Grand potential of free fermions on a two-dimensional net with coordination 5 and 6 at T = 1/2

The infinite net has sites A, B, C and D in each cell (r₁,r₂). The bonds are A–B, A–B(1,0), A–C, A–C(0,−1), A–D(0,−1), B–C, B–C(−1,0), B–D, B–D(0,−1), C–D, C–D(1,0) and their translates, where a bare letter means cell 0. Spinless fermions hop with the one-particle matrix h, whose elements are −1 on every bond, with site energies 1 measured from the chemical potential. With Boltzmann's constant 1, bound W = 1/2 − T ln 2 − Ω, where Ω is the grand potential per site.

Bounds are rounded outwards (lower ones down, upper ones up), and the gaps between them come from the printed numbers.

Over h's eigenvalues ε, Ω = ⟨ε⟩/2 − T⟨ln 2cosh(ε/2T)⟩. So W is the mean of g(x) = (1/2) ln cosh(√x) over the spectrum of x = h². As a sum of T ln(1 + x/ν²) over Matsubara frequencies ν, g has derivatives of alternating sign. The largest absolute row sum of h is 7, so x ≤ 49.

Summing the squares in a row of hᵏ gives the diagonal of h²ᵏ.
At A and D, h²: 6×1² = 6; h⁴: 6² + 4×2² + 10×1² = 62; h⁶: 2×13² + 2×10² + 2×8² + 4² + 5×3² + 7×2² + 15×1² = 770; h⁸: 62² + 34² + 32² + 31² + 26² + 4×17² + 2×16² + 14² + 2×13² + 12² + 8² + 5×6² + 3×5² + 11×4² + 5×3² + 8×2² + 7×1² = 10586.
At B and C, h²: 7×1² = 7; h⁴: 7² + 5×2² + 8×1² = 77; h⁶: 2×13² + 12² + 3×10² + 9² + 4² + 7×3² + 11×2² + 9×1² = 995; h⁸: 77² + 38² + 36² + 2×33² + 31² + 2×17² + 3×14² + 2×13² + 12² + 8² + 6×6² + 3×5² + 10×4² + 7×3² + 6×2² + 7×1² = 14065.

For k = 0, 1, …, the moments mₖ = ⟨xᵏ⟩ begin 1, 13/2, 139/2, 1765/2, 24651/2, 365863/2, 5670085/2, 90888825/2. The means of (49 − x)xᵏ begin 85/2, 249, 2523, 30917, 421018, 6128601.

A Gauss, Radau or Lobatto rule replaces the spectrum by a few weighted nodes with the same moments up to order K, fixing none, one or both ends of x's range as nodes. The others are the roots of a polynomial that is orthogonal under the weight which vanishes at those ends. The rule integrates a Hermite interpolant of g, whose remainder has one sign, so rules with a node at 0 give lower bounds and the others upper bounds.
K = 1: Lobatto gives (85/98) g(0) + (13/98) g(49), so W ≥ 0.418.
   Gauss gives g(13/2), so W ≤ 0.932.
K = 2: Radau gives (109/278) g(0) + (169/278) g(139/13), so W ≥ 0.783.
   Radau gives 0.9851 g(498/85) + (109/7334) g(49) ≈ 0.855 + 0.047, so W ≤ 0.902.
K = 3: Lobatto gives 0.3658 g(0) + 0.63226 g(841/83) + 0.001910 g(49) ≈ 0 + 0.7877 + 0.0060, so W ≥ 0.793.
   Gauss, from the roots of 109x² − 1723x + 3624, gives 0.6298 g(2.498) + 0.3702 g(13.31) ≈ 0.293 + 0.547, so W ≤ 0.840.
K = 4: Radau, from the roots of 453x² − 9391x + 38908, gives 0.2403 g(0) + 0.5279 g(5.723) + 0.2318 g(15.01) ≈ 0 + 0.4507 + 0.3687, so W ≥ 0.819.
   Radau, from the roots of 8223x² − 124681x + 242328, gives 0.6030 g(2.289) + 0.3968 g(12.87) + 0.0002450 g(49) ≈ 0.2615 + 0.5744 + 0.0008, so W ≤ 0.837.
K = 5: Lobatto, from the roots of 5268x² − 106047x + 420425, gives 0.2307 g(0) + 0.51874 g(5.4283) + 0.25049 g(14.702) + 2.983×10⁻⁵ g(49) ≈ 0 + 0.42696 + 0.39347 + 0.00009, so W ≥ 0.8205.
   Gauss, from the roots of 6800x³ − 172807x² + 1087329x − 1058552, gives 0.41598 g(1.1870) + 0.42731 g(8.1661) + 0.15671 g(16.060) ≈ 0.10473 + 0.46316 + 0.25972, so W ≤ 0.8277.

Gaps are relative to the last row's midpoint, W ≈ 0.825, and some odd K are skipped.
K | W ≥ | W ≤ | gap/W
6 | 0.8236 | 0.8271 | 0.42%
7 | 0.8239 | 0.8254 | 0.18%
8 | 0.82464 | 0.82531 | 0.081%
10 | 0.82481 | 0.82496 | 0.018%
12 | 0.824858 | 0.824888 | 0.0036%
14 | 0.8248668 | 0.8248736 | 0.00082%
16 | 0.8248687 | 0.8248703 | 0.00019%
17 | 0.82486887 | 0.82486959 | 8.7×10⁻⁵%
These rules and 20 exact moments took 0.2 s. The high-temperature series begins 13/8 − 139/48 + 353/36 − 46563/1120 ≈ −33.04, with growing terms. Over a range of T, K = 8 gives:
T | W ≥ | W ≤
2 | 0.368618 | 0.368619
1 | 0.605199 | 0.605205
1/2 | 0.82464 | 0.82531
1/4 | 0.9648 | 0.9716
1/8 | 1.038 | 1.056

Now reverse the hopping's sign on the B–C(−1,0) bonds.
At A and D, h²: 6×1² = 6; h⁴: 6² + 3² + 5×2² + 9×1² = 74; h⁶: 17² + 16² + 13² + 12² + 2×8² + 2×6² + 5² + 2×4² + 6×3² + 3×2² + 13×1² = 1194.
At B and C, h²: 7×1² = 7; h⁴: 7² + 4² + 3² + 4×2² + 7×1² = 97; h⁶: 18² + 2×17² + 16² + 13² + 2×8² + 6² + 5² + 4² + 6×3² + 8×2² + 9×1² = 1627.
The moments become 1, 13/2, 171/2, 2821/2, 51179/2, 975583/2, …, first differing at m₂. With the same K for both models, it takes K = 4 to prove that this raises Ω, by W ≤ 0.804 against the old bound, W ≥ 0.819.